Blume–Capel model on the simple cubic lattice, with J₁, J₂, J₃, h and D

The infinite simple cubic lattice consists of the integer points (x, y, z), with metric R² = x² + y² + z². Each site has a spin S = 0 or ±1, and H = Σ J SᵢSⱼ + Σ D Sᵢ² − Σ h Sᵢ, counting each pair once, with couplings labelled by symmetry class.

class | R² | example | pairs per site
1 | 1 | (0,0,0) to (1,0,0) | 3
2 | 2 | (0,0,0) to (1,1,0) | 6
3 | 3 | (0,0,0) to (1,1,1) | 4

Bound the ground-state energy per site, E₀, for (J₁, J₂, J₃, h, D) = (12, 5, 1, 126, 9), (5, 2, 2, 66, 14), (5, 3, 2, 13, 12), (3, 2, 1, 38, 7), (3, 2, 1, 46, −1), (6, 3, 1, 33, 8) and (6, 1, 2, 51, −1).

With spatial averages M = ⟨S⟩, Q = ⟨S²⟩ and C = ⟨SᵢSⱼ⟩, the energy per site is E = 3J₁C₁ + 6J₂C₂ + 4J₃C₃ − hM + DQ. An inequality that holds in every state of a small cluster can be averaged over all the cluster's symmetry images. That makes it a linear constraint on these moments in any configuration, periodic or not. Below, a, b, c, … are the values on a cluster's sites, in order, and brackets give the classes of their pairs. Each step adds a constraint that the last optimum violates, and minimizes E again. The steps were picked from a wider search, with the final certificate known.

For (12, 5, 1, 126, 9), E = −126M + 9Q + 36C₁ + 30C₂ + 4C₃. Term by term, E ≥ −196 at the moments (M, Q, C₁, C₂, C₃) = (1, 0, −1, −1, −1).
On the site a (0,0,0), the integer N = a has ⟨N⟩ = M and ⟨N²⟩ = Q, so N(N−1) ≥ 0 gives L₁ = −M + Q ≥ 0. It was −1 at the last optimum; now linear programming gives E ≥ −187 at (1, 1, −1, −1, −1).
On (0,0,0), (1,0,0) [in class 1], −a − b + ab ≥ −1 in all 3² states, so L₂ = 1 − 2M + C₁ ≥ 0. It was −2; now E ≥ −115 at (1, 1, 1, −1, −1).
On (0,0,0), (1,1,0) [in class 2], −a − b + ab ≥ −1 in all 3² states, so L₃ = 1 − 2M + C₂ ≥ 0. It was −2; now E ≥ −70 at (0, 0, −1, −1, −1).
On the 7-site cluster a (0,0,0), b (1,0,0), c (0,1,0), d (1,1,0), e (0,0,1), f (1,0,1), g (0,1,1) [ab, ac, ae, bd, bf, cd, cg, ef, eg in class 1; ad, af, ag, bc, be, ce, df, dg, fg in 2; bg, cf, de in 3], N = 2a+b+c+d+e+f+g has ⟨N⟩ = 8M and ⟨N²⟩ = 10Q + 24C₁ + 24C₂ + 6C₃, so (N−5)(N−6) ≥ 0 gives L₄ = 15 − 44M + 5Q + 12C₁ + 12C₂ + 3C₃ ≥ 0. It was −12; now E ≥ −52 at (2/3, 2/3, 1/3, 1/3, 1).
On (0,0,0), (1,1,1) [in class 3], (b−a)(b−a−1) ≥ 0 gives L₅ = Q − C₃ ≥ 0. It was −1/3; now E ≥ −207/4 at (3/4, 3/4, 1/2, 1/2, 3/4).
The certificate is E + 207/4 = (1/3)L₁ + 17L₂ + 11L₃ + (19/12)L₄ + (3/4)L₅, in which no term is negative. From above, a search of periodic cells suggests S = 0 at (0,0,0); otherwise S = +1, with periods (1,1,1), (1,−1,1), (−1,1,1) (4-site cell). Per cell SᵢSⱼ sums to 6 over 12, 12 over 24 and 12 over 16 pairs, which matches the optimum, so E₀ = −207/4.
Relative to the ordering energy (a uniformly random configuration’s energy minus this one’s), 6 + 207/4 = 231/4, the gap went 250%, 234%, 110%, 32%, 0.43%, 0, and dropping one constraint reopens it to 0.22% (L₁), 12% (L₂), 4.8% (L₃), 32% (L₄) or 0.43% (L₅). For general couplings the multipliers are (4J₃ + 2h + D − 12J₁ − 24J₂)/3 on L₁, h − 3J₁ − 12J₂ − 4J₃ − D on L₂, h − 6J₁ − 6J₂ − 4J₃ − D on L₃, (6J₁ + 12J₂ + 4J₃ − h + D)/12 on L₄ and (6J₁ + 12J₂ − 12J₃ − h + D)/4 on L₅. Varying h alone, the proof holds for 251/2 ≤ h ≤ 129.

For (5, 2, 2, 66, 14), E = −66M + 14Q + 15C₁ + 12C₂ + 8C₃. With L₁ to L₅, E ≥ −29 at (12/13, 12/13, 1, 1, −1).
On the sites of L₅, (a+b−1)(a+b−2) ≥ 0 gives L₆ = 1 − 3M + Q + C₃ ≥ 0. It was −24/13; now E ≥ −23 at (0, 0, −1, 0, −1).
On the sites of L₅, (a+b)(a+b−1) ≥ 0 gives L₇ = −M + Q + C₃ ≥ 0. It was −1; now E ≥ −43/2 at (1/2, 1/2, 0, 3/8, 0).
On the square a (0,0,0), b (1,0,0), c (0,1,0), d (1,1,0) [ab, ac, bd, cd in 1; ad, bc in 2], N = a+b+c+d has ⟨N⟩ = 4M and ⟨N²⟩ = 4Q + 8C₁ + 4C₂, so (N−2)(N−3) ≥ 0 gives L₈ = 3 − 10M + 2Q + 4C₁ + 2C₂ ≥ 0. It was −1/4; now E ≥ −169/8 at (1/2, 1/2, 1/8, 1/4, 0).
On the cube a (0,0,0), b (1,0,0), c (0,1,0), d (1,1,0), e (0,0,1), f (1,0,1), g (0,1,1), k (1,1,1) [ab, ac, ae, bd, bf, cd, cg, dk, ef, eg, fk, gk in 1; ad, af, ag, bc, be, bk, ce, ck, df, dg, ek, fg in 2; ak, bg, cf, de in 3], N = a+b+c+d+e+f+g+k has ⟨N⟩ = 8M and ⟨N²⟩ = 8Q + 24C₁ + 24C₂ + 8C₃, so (N−5)(N−6) ≥ 0 gives L₉ = 15 − 44M + 4Q + 12C₁ + 12C₂ + 4C₃ ≥ 0. It was −1/2; now E ≥ −83/4 at (5/8, 5/8, 1/4, 1/2, 1/4).
The certificate is E + 83/4 = 3L₁ + 5L₆ + (3/2)L₈ + (3/4)L₉. Take S = 0 at (0,0,0), (1,1,0), (1,0,1); otherwise S = +1, with periods (2,0,0), (0,2,0), (0,0,2) (8-site cell). Per cell SᵢSⱼ sums to 6 over 24, 24 over 48 and 8 over 32 pairs, which matches the optimum, so E₀ = −83/4.
Relative to the ordering energy, 28/3 + 83/4 = 361/12, the gap went 27%, 7.5%, 2.5%, 1.2%, 0, and dropping one constraint reopens it to 2.5% (L₁), 9.8% (L₆), 0.83% (L₈) or 1.2% (L₉). The simpler choice of S = 0 at (0,0,0); otherwise S = +1, with periods (1,0,0), (0,2,0), (0,0,2) (4-site cell) has moments (3/4, 3/4, 7/12, 1/2, 1/2), so the certificate's nonzero term is L₈ = 1/3, and it lies (3/2)·(1/3) = 1/2 above the lower bound.

For (5, 3, 2, 13, 12), E = −13M + 12Q + 15C₁ + 18C₂ + 8C₃. With L₁ to L₉, E ≥ −63/2 at (−3/10, 0, −1, −1, −3/10).
On the sites of L₃, (a+b)(a+b−1) ≥ 0 gives L₁₀ = −M + Q + C₂ ≥ 0. It was −7/10; now E ≥ −1151/40 at (−9/40, 31/40, −1, −1, −1).
On the rectangle a (0,0,0), b (1,1,0), c (0,0,1), d (1,1,1) [ac, bd in 1; ab, cd in 2; ad, bc in 3], N = a+b+c+d has ⟨N⟩ = 4M and ⟨N²⟩ = 4Q + 4C₁ + 4C₂ + 4C₃, so N(N−1) ≥ 0 gives L₁₁ = −M + Q + C₁ + C₂ + C₃ ≥ 0. It was −2; now E ≥ −38/3 at (−1/9, 17/18, −1, −1, 17/18).
On the sites of L₈, N = a+b+c+d has ⟨N⟩ = 4M and ⟨N²⟩ = 4Q + 8C₁ + 4C₂, so N(N−1) ≥ 0 gives L₁₂ = −M + Q + 2C₁ + C₂ ≥ 0. It was −35/18; now E ≥ −6 at (0, 1, 0, −1, 0).
On a (0,0,0), b (1,0,0), c (0,1,0), d (0,0,1), e (1,1,1) [ab, ac, ad in 1; bc, bd, be, cd, ce, de in 2; ae in 3], N = a+b+c+d+e has ⟨N⟩ = 5M and ⟨N²⟩ = 5Q + 6C₁ + 12C₂ + 2C₃, so N(N−1) ≥ 0 gives L₁₃ = −5M + 5Q + 6C₁ + 12C₂ + 2C₃ ≥ 0. It was −7; now E ≥ −293/568 at (21/71, 1, −175/568, −25/284, −175/568).
On the sites of L₉, N = a+b+c+d+e+f+g+k has ⟨N⟩ = 8M and ⟨N²⟩ = 8Q + 24C₁ + 24C₂ + 8C₃, so (N−1)(N−2) ≥ 0 gives L₁₄ = 1 − 12M + 4Q + 12C₁ + 12C₂ + 4C₃ ≥ 0. It was −322/71; now E ≥ −1/8 at (1/8, 1/8, 0, 0, 0).
The certificate is E + 1/8 = (1/4)L₁ + 6L₁₁ + (3/2)L₁₂ + (3/4)L₁₃ + (1/8)L₁₄. Take S = +1 at (0,0,0); otherwise S = 0, with periods (2,0,0), (0,2,0), (0,0,2) (8-site cell). Per cell SᵢSⱼ sums to 0 over 24, 0 over 48 and 0 over 32 pairs, which matches the optimum, so E₀ = −1/8.
Relative to the ordering energy, 8 + 1/8 = 65/8, the gap went 386%, 353%, 154%, 72%, 4.8%, 0, and dropping one constraint reopens it to 34% (L₁₁), 17% (L₁₂), 62% (L₁₃) or 4.8% (L₁₄). Dropping just L₁ costs nothing. As M = 1/8 − (9/16)L₁ + (3/8)L₁₁ + (3/8)L₁₂ + (1/16)L₁₃ − (1/8)L₁₄, any configuration within ε of E₀ has 1/8 − (9/4)ε ≤ M ≤ 1/8 + (1/4)ε.

For (3, 2, 1, 38, 7), E = −38M + 7Q + 9C₁ + 12C₂ + 4C₃. With L₁ to L₁₄, E ≥ −47/4 at (1/2, 1/2, 5/12, 0, 0).
On the regular tetrahedron a (0,0,0), b (1,1,0), c (1,0,1), d (0,1,1) [all pairs in class 2], N = a+b+c+d has ⟨N⟩ = 4M and ⟨N²⟩ = 4Q + 12C₂, so (N−2)(N−3) ≥ 0 gives L₁₅ = 3 − 10M + 2Q + 6C₂ ≥ 0. It was −1; now E ≥ −183/16 at (7/16, 7/16, 1/8, 1/12, 0).
On the sites of L₄, N = a+b+c+d+e+f+g has ⟨N⟩ = 7M and ⟨N²⟩ = 7Q + 18C₁ + 18C₂ + 6C₃, so (N−4)(N−5) ≥ 0 gives L₁₆ = 20 − 63M + 7Q + 18C₁ + 18C₂ + 6C₃ ≥ 0. It was −3/4; now E ≥ −975/88 at (37/88, 37/88, 3/22, 2/33, 0).
On the sites of L₉, N = a+b+c+d+e+f+g+k has ⟨N⟩ = 8M and ⟨N²⟩ = 8Q + 24C₁ + 24C₂ + 8C₃, so (N−4)(N−5) ≥ 0 gives L₁₇ = 5 − 18M + 2Q + 6C₁ + 6C₂ + 2C₃ ≥ 0. It was −6/11; now E ≥ −85/8 at (5/8, 5/8, 5/12, 1/3, 1/4).
The certificate is E + 85/8 = 2L₁ + L₆ + (1/8)L₉ + (1/2)L₁₅ + (5/4)L₁₇. Take S = 0 at (0,0,0), (1,0,0), (0,0,1); otherwise S = +1, with periods (2,0,0), (0,2,0), (0,0,2) (8-site cell). Per cell SᵢSⱼ sums to 10 over 24, 16 over 48 and 8 over 32 pairs, which matches the optimum, so E₀ = −85/8.
Relative to the ordering energy, 14/3 + 85/8 = 367/24, the gap went 7.4%, 5.3%, 3.0%, 0, and dropping one constraint reopens it to 2.5% (L₁), 1.6% (L₆), 2.5% (L₁₅) or 3.0% (L₁₇). Dropping just L₉ costs nothing. For general couplings the multipliers are J₁ − 2J₂ − 4J₃ + D on L₁, 4J₃ − J₁ on L₆, (h − 2J₁ − 8J₂ − 8J₃ − D)/8 on L₉, (2J₂ − J₁)/2 on L₁₅ and (4J₁ + 8J₂ + 8J₃ − h + D)/4 on L₁₇. Varying h alone, the proof holds for 37 ≤ h ≤ 43. Below 37 the structure is beaten by S = +1 where z ≡ 0 mod 2; otherwise S = 0 (2-site cell), with moments (1/2, 1/2, 1/3, 1/6, 0). Above 43 it is beaten by S = 0 at (0,0,0); otherwise S = +1, with periods (1,0,0), (0,2,0), (0,0,2) (4-site cell), with moments (3/4, 3/4, 7/12, 1/2, 1/2).

For (3, 2, 1, 46, −1), E = −46M − Q + 9C₁ + 12C₂ + 4C₃. With L₁ to L₁₇, E ≥ −47/2 at (13/16, 1, 5/8, 5/8, 7/16).
On the sites of L₅, −a − b + ab ≥ −1 in all 3² states, so L₁₈ = 1 − 2M + C₃ ≥ 0. It was −3/16; now E ≥ −23 at (3/4, 1, 1/2, 1/2, 1/2).
The certificate is E + 23 = 5L₂ + 8L₃ + (1/3)L₉ + (8/3)L₁₈ + (7/3)(1 − Q). Take S = −1 at (0,0,0); otherwise S = +1, with periods (2,0,0), (0,2,0), (0,0,2) (8-site cell). Per cell SᵢSⱼ sums to 12 over 24, 24 over 48 and 16 over 32 pairs, which matches the optimum, so E₀ = −23.
Relative to the ordering energy, −2/3 + 23 = 67/3, the gap went 2.2%, 0, and dropping one constraint reopens it to 5.6% (L₂), 4.5% (L₃), 0.64% (L₉) or 2.2% (L₁₈). As C₃ = 1/2 − 2L₂ − 2L₃ + (1/6)L₉ + (1/3)L₁₈ + (2/3)(1 − Q), any configuration within ε of E₀ has 1/2 − (2/5)ε ≤ C₃ ≤ 1/2 + (1/2)ε.

For (6, 3, 1, 33, 8), E = −33M + 8Q + 18C₁ + 18C₂ + 4C₃. With L₁ to L₁₈, E ≥ −57/8 at (3/8, 3/8, −1/24, 1/12, 3/8).
On the sites of L₂, (a+b)(a+b−1) ≥ 0 gives L₁₉ = −M + Q + C₁ ≥ 0. It was −1/24, but (3/8, 3/8, 0, 1/24, 3/8) still reaches −57/8.
On the sites of L₈, N = a+b+c+d has ⟨N⟩ = 4M and ⟨N²⟩ = 4Q + 8C₁ + 4C₂, so (N−1)(N−2) ≥ 0 gives L₂₀ = 1 − 6M + 2Q + 4C₁ + 2C₂ ≥ 0. It was −5/12; now E ≥ −53/8 at (3/8, 3/8, 1/8, 0, 1/8).
On the sites of L₁₅, N = a+b+c+d has ⟨N⟩ = 4M and ⟨N²⟩ = 4Q + 12C₂, so (N−1)(N−2) ≥ 0 gives L₂₁ = 1 − 6M + 2Q + 6C₂ ≥ 0. It was −1/2; now E ≥ −51/8 at (3/8, 3/8, 1/12, 1/12, 0).
On the sites of L₉, N = a+b+c+d+e+f+g+k has ⟨N⟩ = 8M and ⟨N²⟩ = 8Q + 24C₁ + 24C₂ + 8C₃, so (N−2)(N−3) ≥ 0 gives L₂₂ = 3 − 20M + 4Q + 12C₁ + 12C₂ + 4C₃ ≥ 0. It was −1; now E ≥ −87/16 at (7/16, 7/16, 1/8, 1/8, 1/4).
On the sites of L₉, N = a+b+c+d+e+f+g+k has ⟨N⟩ = 8M and ⟨N²⟩ = 8Q + 24C₁ + 24C₂ + 8C₃, so (N−3)(N−4) ≥ 0 gives L₂₃ = 3 − 14M + 2Q + 6C₁ + 6C₂ + 2C₃ ≥ 0. It was −1/4; now E ≥ −43/8 at (3/8, 3/8, 1/12, 1/12, 1/4).
The certificate is E + 43/8 = (3/2)L₂₀ + (1/2)L₂₁ + (7/8)L₂₂ + (1/4)L₂₃. Take S = 0 at (0,0,0); S = −1 at (1,0,0), (0,1,1); otherwise S = +1, with periods (2,0,0), (0,2,0), (0,0,2) (8-site cell). Per cell SᵢSⱼ sums to −2 over 24, −4 over 48 and 24 over 32 pairs, and the moments are (3/8, 7/8, −1/12, −1/12, 3/4), so E₀ = −43/8.
Relative to the ordering energy, 16/3 + 43/8 = 257/24, the gap went 16%, 16%, 12%, 9.3%, 0.58%, 0, and dropping one constraint reopens it to 2.3% (L₂₀), 2.3% (L₂₁), 4.1% (L₂₂) or 0.58% (L₂₃). The simpler choice of S = +1 at (0,0,0); otherwise S = 0, with periods (1,1,1), (1,−1,1), (−1,1,1) (4-site cell) has moments (1/4, 1/4, 0, 0, 1/4), so the certificate's nonzero term is L₂₃ = 1/2, and it lies (1/4)·(1/2) = 1/8 above the lower bound.

For (6, 1, 2, 51, −1), E = −51M − Q + 18C₁ + 6C₂ + 8C₃. With L₁ to L₂₃, E ≥ −49/2 at (1/2, 1, 0, 1/3, 0).
The certificate is E + 49/2 = 12L₂ + (1/4)L₁₇ + 6L₁₈ + (3/4)L₂₃ + 3(1 − Q). Take S = −1 where 2x + 2y + z ≡ 0 mod 4; otherwise S = +1 (4-site cell). Per cell SᵢSⱼ sums to 0 over 12, 8 over 24 and 0 over 16 pairs, which matches the optimum, so E₀ = −49/2.
Relative to the ordering energy, −2/3 + 49/2 = 143/6, dropping one constraint reopens the gap to 21% (L₂), 0.26% (L₁₇), 13% (L₁₈) or 0.79% (L₂₃). For general couplings the multipliers are 3J₁ − 6J₂ on L₂, (2J₂ + h − 6J₁ − 8J₃)/4 on L₁₇, 4J₃ − 2J₂ on L₁₈, (6J₁ + 2J₂ + 8J₃ − h)/4 on L₂₃ and 2J₂ − D on (1 − Q). Varying D alone, the proof holds for D ≤ 2. Above 2 the structure is beaten by S = +1 where x + y + z ≡ 0 mod 2; otherwise S = 0 (2-site cell), with moments (1/2, 1/2, 0, 1/2, 0).

The searches whose results were kept took 0.6 s.